Entropy of a five-colour vertex model on the square lattice

Each edge of the infinite square lattice has one of the colours a, b, c, d, e. Counting the distinct colours on its four edges, a vertex has Boltzmann weight 1 with one colour, three colours or four colours; and is otherwise forbidden. Bound κ = lim Z^(1/N), where Z sums these weights on a rectangle of N vertices, with the outgoing edges free. The entropy per vertex is ln κ.

Bounds are rounded outwards (lower ones down, upper ones up). Gaps and percentages come from the printed numbers.

Let λₙ and μₙ be the growth factors of Z per row on an open strip and on a cylinder, with rows of n vertices. Building Z column by column instead uses a matrix S that is symmetric, because the weights are mirror symmetric. Rayleigh's principle for S, with half of a strip as trial vector, gives κ^(n−m) ≥ λₙ/λₘ for even m < n, and tr Sⁿ gives κⁿ ≤ μₙ for even n (Calkin–Wilf).

Each growth factor is the top eigenvalue of a transfer matrix T, in which a row stands for the n edges that lead to the next. Rows equivalent under spatial symmetry or any permutation of the states form one class. Entry (i, j) sums the weights of all rows of class j that can follow one of class i. Rows that are forbidden, or that nothing can follow, are left out.

With no vertices a row is one free edge, so λ₀ = 5.
Strip of 1, on a alone: λ₁ = 97.
Strip of 2, on aa, ab: T = [409 1524; 381 1488], so λ₂ = (1897 + √3486817)/2 ≈ 1882.2.
Cylinder of 2, joined both ways round, on aa, ab: T = [97 312; 78 303], so μ₂ = 200 + √34945 ≈ 386.94.
Strip of 3, on aaa, aab, aba, abc: T = [1729 12744 6132 17868; 1593 12300 5772 17592; 1533 11544 5832 17004; 1489 11728 5668 17156] maps (30, 29, 28, 28) to (1093446, 1058682, 1020174, 1023854), so 1020174/28 ≤ λ₃ ≤ 1023854/28. Numerically, λ₃ ≈ 36521.
Cylinder of 3, on aaa, aab, abc: T = [349 3852 3660; 321 3576 3468; 305 3468 3384] maps (33, 31, 30) to (240729, 225489, 219093), so 225489/31 ≤ μ₃ ≤ 219093/30. Numerically, μ₃ ≈ 7288.3.

Each eigenvalue lies between a Rayleigh quotient and the largest ratio (Tv)ᵢ/vᵢ of a positive vector (Collatz–Wielandt), and what follows uses those enclosures unrounded, or the exact values. The table takes the best m, and gives the least gap so far in ln κ over the entropy, Δ ≈ 2.97 per vertex. The times at n = 3 and 5 include finding μₙ.
n | m | κ ≥ | κ ≤ | gap/Δ | time
1 | 0 | 19.4000 | – | – | <0.01 s
2 | 0 | 19.4018 | 19.6707 | 0.46% | <0.01 s
3 | 2 | 19.4036 | – | 0.46% | 0.01 s
4 | 2 | 19.40364 | 19.40463 | 0.0017% | 0.06 s
5 | 4 | 19.40364 | – | 0.0017% | 0.4 s
6 | 4 | 19.4036459 | 19.4036510 | 8.8×10⁻⁶% | 2 s
7 | 6 | 19.4036459 | – | 8.8×10⁻⁶% | 2 s
8 | 6 | 19.403645921 | 19.403645952 | 5.4×10⁻⁸% | 69 s

Parity matters here: μ₃^(1/3) = 19.388 is below κ.

Altogether 2.9654609824 ≤ ln κ ≤ 2.9654609841. Averaging each vertex weight independently, like Pauling, gives κ ≈ 25 × 485/625 = 19.400, whose logarithm lies 0.0063% of Δ below the lower bound.